Frustrating spins 1/2 on a butterfly with four outer sites

All 8 sites have spin s = 1/2. H = Σ J Sᵢ·Sⱼ over 13 bonds:
J = 1 on 1–3, 1–4, 2–3, 2–4, 3–5, 3–7, 4–6, 4–8
J = x on 1–2, 1–5, 1–6, 2–7, 2–8
As x rises from 0, bound the first point x* at which the ground state's total spin changes.

Bounds are rounded outwards (lower ones down, upper ones up), and the intercepts and slopes of the states' lines are rounded up. Percentages come from the printed bounds.

Write H = A + xB. For x ≤ 0, Lieb–Mattis applies to the sublattices {1,2,5,6,7,8} and {3,4}, of spins 6×1/2 = 3 and 2×1/2 = 1, so S = 2. Let E be the lowest energy with S = 2, and F that of the other 4 sectors. Certified diagonalization (<0.1 s) gives, at x = 0:
S | multiplets | energy ≥ | slope ⟨B⟩ ≤
0 | 14 | −2.351 | 0.046
1 | 28 | −2.689 | 0.663
2 | 20 | −2.957 | 1.185
3 | 7 | −0.781 | 1.167
4 | 1 | 1.999 | 1.251

Split B into solvable pieces, with S(…) summing spins:
  0.5 S₁·S(2,5,6) ≥ −0.5×(1/2)×(3/2 + 1) = −0.625; likewise S₂·S(1,7,8)
  0.5 S₁·S(5,6) ≥ −0.5×(1/2)×(1 + 1) = −0.5; likewise S₂·S(7,8)
Pairs in several pieces get their full J: 2×0.5 = 1 on 1–2, 1–5 (and pairs equivalent by symmetry). So B ≥ −2×0.625 − 2×0.5 = −2.25. By Weyl, F ≥ −2.689 − 2.25x while E's state at x = 0 gives E ≤ −2.956 + 1.185x, so x* ≥ 0.267/3.435 ≥ 0.0777.

E and F are concave, so they lie above their chords and below their states' lines ⟨A⟩ + x⟨B⟩. The spin holds while one of E's lines is under F's chords, and has changed once one of F's lines is under E's chords. A coarse scan first finds the spin changed at x = 0.5, so start there.
x = 0.5: E ≥ −2.373 with line −2.943 + 1.142x, and F ≥ −2.601 (S = 1) with line −2.123 − 0.954x.
  −2.956 + 1.185x minus F's chord is −0.267 at 0 and 0.2375 at 0.5, so x* ≥ 0.5×0.267/0.5045 ≥ 0.26.
  −2.123 − 0.954x minus E's chord is 0.834 at 0 and −0.227 at 0.5, so x* ≤ 0.5×0.834/1.061 ≤ 0.40.
x = 0.3: E ≥ −2.604 with line −2.953 + 1.166x, and F ≥ −2.494 (S = 1) with line −2.684 + 0.639x.
  [0, 0.3] is safe: at worst, at 0.3, −2.603 < −2.494.
  −2.953 + 1.166x minus F's chord is −0.1092 at 0.3 and 0.231 at 0.5, so x* ≥ 0.3 + 0.2×0.1092/0.3402 ≥ 0.364.
  −2.123 − 0.954x minus E's chord is 0.1948 at 0.3 and −0.227 at 0.5, so x* ≤ 0.3 + 0.2×0.1948/0.4218 ≤ 0.393.
x = 0.4: E ≥ −2.4877 with line −2.9499 + 1.1558x, and F ≥ −2.5084 (S = 1) with line −2.1569 − 0.8784x.
  −2.9499 + 1.1558x minus F's chord is −0.10916 at 0.3 and 0.02082 at 0.4, so x* ≥ 0.3 + 0.1×0.10916/0.12998 ≥ 0.3839.
  −2.1569 − 0.8784x minus E's chord is 0.18358 at 0.3 and −0.02056 at 0.4, so x* ≤ 0.3 + 0.1×0.18358/0.20414 ≤ 0.3900.
x = 0.387: E ≥ −2.5027 with line −2.9505 + 1.1572x, and F ≥ −2.4971 (S = 1) with line −2.1628 − 0.8634x.
  [0.3, 0.387] is safe: at worst, at 0.387, −2.502 < −2.498.
  −2.9505 + 1.1572x minus F's chord is −0.0055636 at 0.387 and 0.02078 at 0.4, so x* ≥ 0.387 + 0.013×0.0055636/0.0263436 ≥ 0.3897.
  −2.1628 − 0.8634x minus E's chord is 0.0057642 at 0.387 and −0.02046 at 0.4, so x* ≤ 0.387 + 0.013×0.0057642/0.0262242 ≤ 0.3899.

So 0.3897 ≤ x* ≤ 0.3899. The width is 0.051% of the lower end, and Weyl's bound reached 20% of that end. To first order in x, S = 1 would cross at (−2.689 + 2.957)/(1.185 − 0.663) ≈ 0.513. Classical spins start to cant near 0.382. Further diagonalization finds a ground state with S = 1 at x = 0.391 and 0.5; S = 0 at x = 1, 1.5, 2, 3, 5 and 10.